Bounding H² instead of H: seven Pauli strings on four qubits

Each site has a spin ½ with Pauli matrices X, Y, Z, and a string is a product of these. Enclose the lowest eigenvalue E₀ of
  (a) H = 2Z₄ + 2Z₁Z₄ − 4Z₂X₃ − 4Z₂X₄ − Z₃Z₄ + 4X₁X₂Z₄ + 4Z₂Y₃X₄
  (b) H = 3Z₄ − Z₁Z₄ − 2Z₂X₃ + Z₂X₄ − 2Z₃Z₄ + X₁X₂Z₄ − 3Z₂Y₃X₄

Bounds are rounded outwards (lower ones down, upper ones up). Percentages come from the rounded numbers as printed.

(a) A sum Σ aP of mutually anticommuting strings squares to Σ a², so it is at least −√(Σ a²). Splitting the terms into such groups,
  −4Z₂X₃ + 4Z₂Y₃X₄ ≥ −√(16 + 16) = −4√2
  −4Z₂X₄ + 2Z₄ ≥ −√(16 + 4) = −2√5
  2Z₁Z₄ + 4X₁X₂Z₄ ≥ −√(4 + 16) = −2√5
  −Z₃Z₄ ≥ −1
and E₀ ≥ −1 − 4√2 − 4√5 ≥ −15.6012.

In H², only commuting pairs leave cross terms:
  2(2Z₄)(2Z₁Z₄) = 8Z₁
  2(2Z₄)(−4Z₂X₃) = −16Z₂X₃Z₄
  2(2Z₄)(−Z₃Z₄) = −4Z₃
  2(2Z₄)(4X₁X₂Z₄) = 16X₁X₂
  2(2Z₁Z₄)(−4Z₂X₃) = −16Z₁Z₂X₃Z₄
  2(2Z₁Z₄)(−Z₃Z₄) = −4Z₁Z₃
  2(−4Z₂X₃)(−4Z₂X₄) = 32X₃X₄
  2(−4Z₂X₄)(4X₁X₂Z₄) = −32X₁Y₂Y₄
  2(−4Z₂X₄)(4Z₂Y₃X₄) = −32Y₃
  2(−Z₃Z₄)(4X₁X₂Z₄) = −8X₁X₂Z₃
  2(−Z₃Z₄)(4Z₂Y₃X₄) = −8Z₂X₃Y₄
  2(4X₁X₂Z₄)(4Z₂Y₃X₄) = 32X₁Y₂Y₃Y₄
So H² = 73 + 8Z₁ − 16Z₂X₃Z₄ − 4Z₃ + 16X₁X₂ − 16Z₁Z₂X₃Z₄ − 4Z₁Z₃ + 32X₃X₄ − 32X₁Y₂Y₄ − 32Y₃ − 8X₁X₂Z₃ − 8Z₂X₃Y₄ + 32X₁Y₂Y₃Y₄.

Grouping again,
  8Z₁ + 16X₁X₂ + 32X₁Y₂Y₃Y₄ ≤ √(64 + 256 + 1024) = 8√21
  −4Z₃ − 32Y₃ + 32X₃X₄ − 16Z₂X₃Z₄ − 8Z₂X₃Y₄ ≤ √(16 + 1024 + 1024 + 256 + 64) = 4√149
  −4Z₁Z₃ − 8X₁X₂Z₃ − 16Z₁Z₂X₃Z₄ − 32X₁Y₂Y₄ ≤ √(16 + 64 + 256 + 1024) = 4√85
Thus H² ≤ 73 + 8√21 + 4√85 + 4√149 and E₀ ≥ −13.9774.

For an upper bound, start from the uniform mixture with Z₂X₄ = 1, Z₂Y₃X₄ = X₁X₂Z₄ = −1. With c = cos θ and s = sin θ, U = exp(iθG/2) has U†PU = cP + i·sPG if P anticommutes with G. Apply U in turn for
  G = Z₃X₄, c₁ = 15/17, s₁ = −8/17
  G = Z₂Y₄, c₂ = 24/25, s₂ = −7/25
  G = Z₁Z₂Y₄, c₃ = 40/41, s₃ = −9/41
Only products of the fixed strings have nonzero means in the starting state, so ⟨Z₄⟩ = s₂c₃ = −56/205, ⟨Z₁Z₄⟩ = c₂s₃ = −216/1025, ⟨Z₂X₃⟩ = −s₁ = 8/17, ⟨Z₂X₄⟩ = c₂c₃ = 192/205, ⟨Z₃Z₄⟩ = 0, ⟨X₁X₂Z₄⟩ = −c₁c₃ = −600/697, ⟨Z₂Y₃X₄⟩ = −c₁c₂c₃ = −576/697. This gives ⟨H⟩ = 2·(−56/205) + 2·(−216/1025) − 4·(8/17) − 4·(192/205) + 4·(−600/697) + 4·(−576/697) ≤ −13.3454.

Hence −13.9774 ≤ E₀ ≤ −13.3454, a gap of 4.7% of the trial energy's depth below the spectrum's mean (at 0). Numerically (uncertified) E₀ ≈ −13.5971, so the lower bound has 60% of the slack.

(b) Grouping the terms,
  −2Z₂X₃ − 2Z₃Z₄ ≥ −√(4 + 4) = −2√2
  −3Z₂Y₃X₄ + 3Z₄ ≥ −√(9 + 9) = −3√2
  −Z₁Z₄ + X₁X₂Z₄ ≥ −√(1 + 1) = −√2
  Z₂X₄ ≥ −1
and E₀ ≥ −1 − 6√2 ≥ −9.4853.

The cross terms are
  2(3Z₄)(−Z₁Z₄) = −6Z₁
  2(3Z₄)(−2Z₂X₃) = −12Z₂X₃Z₄
  2(3Z₄)(−2Z₃Z₄) = −12Z₃
  2(3Z₄)(X₁X₂Z₄) = 6X₁X₂
  2(−Z₁Z₄)(−2Z₂X₃) = 4Z₁Z₂X₃Z₄
  2(−Z₁Z₄)(−2Z₃Z₄) = 4Z₁Z₃
  2(−2Z₂X₃)(Z₂X₄) = −4X₃X₄
  2(Z₂X₄)(X₁X₂Z₄) = 2X₁Y₂Y₄
  2(Z₂X₄)(−3Z₂Y₃X₄) = −6Y₃
  2(−2Z₃Z₄)(X₁X₂Z₄) = −4X₁X₂Z₃
  2(−2Z₃Z₄)(−3Z₂Y₃X₄) = 12Z₂X₃Y₄
  2(X₁X₂Z₄)(−3Z₂Y₃X₄) = −6X₁Y₂Y₃Y₄
So H² = 29 − 6Z₁ − 12Z₂X₃Z₄ − 12Z₃ + 6X₁X₂ + 4Z₁Z₂X₃Z₄ + 4Z₁Z₃ − 4X₃X₄ + 2X₁Y₂Y₄ − 6Y₃ − 4X₁X₂Z₃ + 12Z₂X₃Y₄ − 6X₁Y₂Y₃Y₄.

Grouping again,
  −6Z₁ + 6X₁X₂ − 6X₁Y₂Y₃Y₄ ≤ √(36 + 36 + 36) = 6√3
  −12Z₃ − 6Y₃ − 4X₃X₄ − 12Z₂X₃Z₄ + 12Z₂X₃Y₄ ≤ √(144 + 36 + 16 + 144 + 144) = 22
  4Z₁Z₃ − 4X₁X₂Z₃ + 4Z₁Z₂X₃Z₄ + 2X₁Y₂Y₄ ≤ √(16 + 16 + 16 + 4) = 2√13
Thus H² ≤ 51 + 6√3 + 2√13 and E₀ ≥ −8.2828.

For an upper bound, take these blocks side by side (unnormalized, with Z = 1 on ↑):
  |↑⟩ + 2|↓⟩ on site 1, with ⟨X₁⟩ = 4/5, ⟨Z₁⟩ = −3/5
  −2i|↑↑↑⟩ + (2 + i)|↑↑↓⟩ − |↑↓↑⟩ + 7|↑↓↓⟩ + 2i|↓↑↑⟩ + (−2 + i)|↓↑↓⟩ + |↓↓↑⟩ + (7 − i)|↓↓↓⟩ on sites 2, 3 and 4, with ⟨Z₄⟩ = −99/119, ⟨X₂Z₄⟩ = −6/7, ⟨Z₂X₃⟩ = 58/119, ⟨Z₂X₄⟩ = −36/119, ⟨Z₃Z₄⟩ = 95/119, ⟨Z₂Y₃X₄⟩ = 60/119
A term's mean is the product of its parts' means in the blocks. This gives ⟨H⟩ = 3·(−99/119) − (−3/5)·(−99/119) − 2·(58/119) − 36/119 − 2·(95/119) + (4/5)·(−6/7) − 3·(60/119) = −960/119 ≤ −8.0672.

Hence −8.2828 ≤ E₀ ≤ −8.0672, a gap of 2.7% of the trial energy's depth below the spectrum's mean (at 0). Numerically E₀ ≈ −8.1803, so the upper bound has 52% of the slack.